Saturation field of competing exchange on a six-coordinated hexagonal net, J = (−1, 1)

Spins 1/2 sit on an infinite six-coordinated hexagonal net. Its 3D cell has six sites (A1 to A6), and A2(0,−1,0) is A2 shifted by (0,−1,0) cells. Each cell's 18 bonds form two symmetry classes:
class 1, J₁ = −1: A1–A2, A1–A2(0,−1,0), A1–A5(1,0,1), A1–A5(0,−1,1), A2–A6, A2–A6(−1,0,0), A3–A4, A3–A4(0,1,0), A3–A6(−1,0,0), A3–A6(0,1,0), A4–A5, A4–A5(1,0,0) (making a connected net)
class 2, J₂ = 1: A1–A4(0,0,1), A1–A6, A2–A3, A2–A5(0,0,1), A3–A5, A4–A6 (making chains)
H = Σ J Sᵢ·Sⱼ − h Σ Sᶻᵢ counts each bond once, with ħ = 1. Bound h*, the least h at which the fully polarized state is a ground state.

Bounds are rounded outwards (lower ones down, upper ones up). Gaps and percentages come from the printed bounds.

Let p₁, p₂ average the singlet projector Π = 1/4 − S·S by class, and n average ν = 1/2 − Sᶻ. A cell's energy exceeds the polarized state's by 12p₁ − 6p₂ + 6hn. Since 0 ≤ Πᵢⱼ ≤ νᵢ + νⱼ, and the antiferromagnetic couplings sum to 2 at A1, h* ≤ 2.

Give a magnon, or one flipped spin, the amplitudes u = −1, −1, 1, 1, 0, 0 on A1, A2, A3, A4, A5, A6 in every cell. A bond's Π is then (Δu)²/2, and by class Σ(Δu)² is 8 × 1² = 8 and 4 × 1² + 2 × 2² = 12. So h* ≥ (−8 + 12)/(2 × 4) = 1/2 = 0.5.

Each of these optimized states lies below the polarized one for h under its entry, by interval arithmetic.
state | h* ≥
two magnons over 3000 nearby relative positions, with Bloch phases (180°, 180°, 0°) per cell | 0.519
six unentangled spins, repeated by (1,0,0) (0,1,0) (0,0,1), with n = 0.05 | 0.475
one 12-site cluster, repeated by (1,0,0) (0,1,0) (0,0,2), with n = 0.17 | 0.584
one 12-site cluster joined by three 4-site gates, repeated by (1,0,0) (0,1,0) (0,0,2), with n = 0.17 | 0.591
A search for compact bound states of three or four magnons found none that beats one magnon.

Spread the coefficients of 12p₁ − 6p₂ + 6hn over a cluster to make an operator W, perhaps with added terms whose weights cancel over equivalent places. If W ≥ 0, then summing its symmetry copies shows that no state lies below the polarized one, so h* ≤ h. Here are six of 50 clusters tried with tuned weights, each the best trade-off of bound and simplicity in its size range, except V, picked as a weaker contrast:
I, A1 with two of its six neighbours and two further sites: A1, A2(0,−1,0), A5(0,−1,1), A3(0,−1,0), A3(0,−1,1)
II, a triangle with four of its twelve neighbours: A1, A2, A6, A4, A4(0,0,1), A3(0,−1,0), A5(1,0,1)
III, a triangle with six of its twelve neighbours: A1, A2, A6, A4, A4(0,0,1), A3(0,−1,0), A5(1,0,1), A2(1,0,0), A2(0,−1,0)
IV, A1 with its six neighbours and four further sites: A1, A6, A4(0,0,1), A2, A5(1,0,1), A2(0,−1,0), A5(0,−1,1), A3(0,−1,0), A3(0,−1,1), A4, A6(0,0,1)
V, a class-2 bond with eight of its nine neighbours and two further sites: A1, A4(0,0,1), A5(0,0,1), A5(0,−1,1), A2, A3(0,−1,1), A6, A6(0,0,1), A2(0,−1,0), A3(0,0,1), A2(0,0,1), A3(0,−1,0)
VI, A1 with its six neighbours and six further sites: A1, A6, A4(0,0,1), A2, A5(1,0,1), A2(0,−1,0), A5(0,−1,1), A3(0,−1,0), A3(0,−1,1), A4(0,−1,1), A6(−1,−1,0), A4, A6(0,0,1)
The table has the best h at which a search by Newton's method certified each, to 0.001, with the number of free weights in brackets.
cluster | sites | equal weights | tuned weights | added pair terms | added three-site terms | gap relative to 0.591 | seconds
I | 5 | 1.434 | 0.904 (3) | 0.904 (5) | 0.900 (6) | 52% | 0.8
II | 7 | 1.932 | 0.895 (6) | 0.868 (14) | 0.867 (32) | 47% | 3
III | 9 | 1.423 | 0.867 (9) | 0.841 (23) | 0.823 (53) | 39% | 13
IV | 11 | 1.558 | 0.818 (12) | 0.797 (42) | not run | 35% | 17
V | 12 | 1.235 | 0.847 (13) | 0.823 (45) | not run | 39% | 18
VI | 13 | 1.506 | 0.805 (15) | 0.782 (61) | not run | 32% | 40

At h = 0.82, number the sites of IV from 1 to 11 and share out these weights evenly:
Π, class 1, total 12: 2.45 over 1–4, 1–5; 3.76 over 1–6, 1–7; 2.31 over 2–4, 3–5; 1.82 over 2–8, 3–9; 1.66 over 8–10, 9–11
Π, class 2, total −6: −2.61 over 1–2, 1–3; −1.42 over 2–10, 3–11; −1.06 over 6–7; −0.91 over 6–8, 7–9
ν, total 4.92: 1.05 over 1; 1.92 over 2, 3; −0.51 over 4, 5; 1.43 over 6, 7; 0.55 over 8, 9; 0.48 over 10, 11
With 1 to 6 flipped spins, W's lowest levels are 0.0023, 0.0026, 0.0037, 0.029, 0.11, 0.24, and no other sector of flipped spins goes below the least of them. Interval Cholesky factorization proves W ≥ 0.0023 outside the polarized state, where it vanishes, so h* ≤ 0.82. The table's 0.818 comes from a separate certificate at that h, with the weights tuned to seven decimals.

The best upper bound is the table's entry for VI with added pair terms, whose certificate isn't printed. So 0.591 ≤ h* ≤ 0.782. Cluster VI closes 86% of the distance from 2 to 0.591. The softest single magnon found would put the threshold at 0.500, which the state of one 12-site cluster joined by three 4-site gates proves too low by at least 0.091.